Delsarte–Yudin bounds for 35 axes on ℝP² with the inverse-cube repulsion 1/r³

N = 35 undirected axes in ℝ³ act as classical particles. Two at an angle θ have the distance r = sin θ. The energy E sums 1/r³ over all 595 pairs, and E₀ is its minimum.

Bounds are rounded outwards (lower ones down, upper ones up). Gaps come from the printed bounds, and shares of the gap are rounded so that they add up.

With t = cos²θ, a pair has f(t) = 1/(1 − t)^(3/2). The zonal polynomials of ℝP² are P₁ = (3t − 1)/2, P₂ = (35t² − 30t + 3)/8, P₃ = (231t³ − 315t² + 105t − 5)/16, P₄ = (6435t⁴ − 12012t³ + 6930t² − 1260t + 35)/128, P₅ = (46189t⁵ − 109395t⁴ + 90090t³ − 30030t² + 3465t − 63)/256, P₆ = (676039t⁶ − 1939938t⁵ + 2078505t⁴ − 1021020t³ + 225225t² − 18018t + 231)/1024, … By the addition theorem, each structure factor S_k = 1 + (2/35) Σ_pairs P_k(t) is a sum of squares. For h = Σ c_k P_k,
E = 612.5 c₀ − 17.5 h(1) + Σ_pairs (f − h) + 17.5 Σ_(k≥1) c_k S_k,
so E₀ ≥ 612.5 c₀ − 17.5 h(1) if h ≤ f and c₁, c₂, … ≥ 0.

Where should h touch f? The uniform moments are ⟨t^j⟩ = 1/3, 1/5, 1/7, 1/9, 1/11, 1/13, 1/15, … If S₁ to S_m vanished, a particle's 34 partners would have Σ t^j = 35⟨t^j⟩ − 1 = 32/3, 6, 4, 26/9, 24/11, 22/13, 4/3, … up to j = m. Rule m, the Gauss or Radau quadrature for these sums, puts w partners at each root t of a polynomial. As f's derivatives are nonnegative, its Hermite interpolant there is an h ≤ f. Each has c_k ≥ 0, and proves E₀ ≥ 17.5 Σ w f. The last column is the rule's own 1 + Σ w P_(m+1)(t), which no real configuration can make negative. All entries are calculated from the unrounded t and w.
m | polynomial | t (w) | f(t) | lower bound | S_(m+1)
1 | 51t − 16 | 0.314 (34) | 1.759 | 1046 | −12
2 | t(16t − 9) | 0 (15.04), 9/16 (18.96) | 1.000, 3.456 | 1409 | −9.0
3 | 203t² − 162t + 15 | 0.107 (21.96), 0.691 (12.04) | 1.185, 5.825 | 1682 | −7.0
4 | t(45t² − 46t + 9) | 0 (9.48), 0.264 (16.03), 0.759 (8.49) | 1.000, 1.583, 8.430 | 1862 | −5.2
5 | 66t³ − 81t² + 24t − 1 | 0.050 (15.31), 0.385 (12.04), 0.793 (6.65) | 1.079, 2.074, 10.59 | 1958.1 | −3.0
6 | t(429t³ − 594t² + 225t − 20) | 0 (6.4), 0.128 (12.02), 0.451 (9.67), 0.805 (5.91) | 1.000, 1.229, 2.460, 11.62 | 1989.4 | 0.57
At m = 7, 1287t⁴ − 1716t³ + 594t² − 36t − 1 has a root outside (0, 1). Rule 6 has S₈ = 8.2, S₉ = −2.9, S₁₀ = 0.19, S₁₁ = 0.45, S₁₂ = 0.69.

For an explicit h of degree 5, round the nodes to 0.05, 0.05, 0.4, 0.4, 0.8, 0.8 (doubled where h is tangent). Calculated unrounded and shown to 4 decimals, f's divided differences are
order 0: 1.08, 1.08, 2.1517, 2.1517, 11.1803, 11.1803
order 1: 1.7052, 3.0619, 5.3791, 22.5717, 83.8525
order 2: 3.8763, 6.6206, 42.9814, 153.2021
order 3: 7.8407, 48.4811, 275.5518
order 4: 54.1872, 302.7609
order 5: 331.4315
h = 1.08 + 1.7052(t − 0.05) + 3.8763(t − 0.05)² + 7.8407(t − 0.05)²(t − 0.4) + 54.1872(t − 0.05)²(t − 0.4)² + 331.4315(t − 0.05)²(t − 0.4)²(t − 0.8)
= 0.9122 + 5.5806t − 57.1671t² + 278.075t³ − 509.2463t⁴ + 331.4315t⁵
= 4.6112 + 13.5992 P₁ + 13.9199 P₂ + 10.1342 P₃ + 5.4845 P₄ + 1.8369 P₅.
Here f − h = (t − 0.05)²(t − 0.4)²(t − 0.8)² f⁽⁶⁾(ξ)/720 ≥ 0, h(1) = 49.5859 and E₀ ≥ 1956.

Rule 6 violates S₉ ≥ 0. Linear programs go further, with h ≤ f proved in interval arithmetic.
degree | k > 6 held at S_k ≈ 0 | nearest shells t (w) with w ≥ 0.01, uncertified | lower bound | next S_k ≤ −0.002 (k ≤ 22) | seconds
9 | 9 | 0.148 (10.75), 0.458 (9.32), 0.806 (5.86) | 1991.1 | S₁₀ = −2.9 | 0.06
10 | 9, 10 | 0.223 (5.58), 0.472 (8.48), 0.807 (5.78) | 1993.3 | S₁₁ = −2.4 | 0.05
11 | 9, 10, 11 | 0.334 (4.48), 0.496 (6.61), 0.808 (5.7) | 1995.1 | S₁₂ = −1.5 | 0.06
12 | 9, 10, 11, 12 | 0.387 (5.61), 0.52 (4.67), 0.809 (5.65) | 1996.0 | S₁₅ = −1.0 | 0.06
22 | 9, 10, 11, 12, 15, 18, 19 | 0.392 (5.7), 0.522 (4.49), 0.809 (5.65) | 1996.0 | – | 0.09

The best of 1000 numerical descents has, numerically, the point group D4h and 8 kinds of site, with t from 0 to 0.844. Its verified energy gives 1996.0 ≤ E₀ ≤ 2011.0. Relative to the upper bound, the gap is 48% at degree 1, 30% at 2, 16% at 3, 7.4% at 4, 2.6% at 5, 1.1% at 6, 0.99% at 9, 0.88% at 10, 0.79% at 11, 0.75% at 12 and 0.75% at 22.

Of the remaining gap of 15.0, Σ (f − h) supplies 58.5% (all shares are uncertified, and from unrounded values). Here the trial's pairs are assigned to the relaxed optimum's nearest shell in t:
r | partners, relaxed | partners, trial | share of gap
0.437 | 5.65 | 6.06 | 54.5%
0.691 | 4.49 | 4.57 | 3.6%
0.780 | 5.70 | 5.49 | 0.3%
0.913 | 5.38 | 3.89 | 0.1%
0.937 | 3.22 | 4.23 | under 0.1%
0.974 | 4.56 | 5.03 | under 0.1%
0.999 | 5.02 | 4.74 | under 0.1%
The S_k supply 41.5%, with 6.0% from those that the next table leaves out. Forbidding P_k at degree 22 adds the last column to the relative gap. A 0 means zero within the solvers' tolerance.
k | c_k | relaxed S_k | trial S_k | share of gap | loss
1 | 14.7 | 0 | 0.0021 | 3.6% | 66%
2 | 15.3 | 0 | 0.0017 | 3.1% | 43%
4 | 6.94 | 0 | 0.0031 | 2.5% | 13%
5 | 3.10 | 0 | 0.0058 | 2.1% | 5.5%
6 | 0.827 | 0 | 0.031 | 3.0% | 1.7%
7 | 0 | 1.6 | 2.3 | 0% | 0
8 | 0 | 5.1 | 3.5 | 0% | 0
9 | 0.189 | 0 | 0.39 | 8.7% | 0.19%
10 | 0.240 | 0 | 0.44 | 12.5% | 0.15%

No slack term can exceed the gap, so a ground state has every r ≥ 0.28 (by interval bounds on the last f − h; the trial's least is 0.395) and S₁ ≤ 15.0/(17.5c₁) ≤ 0.059.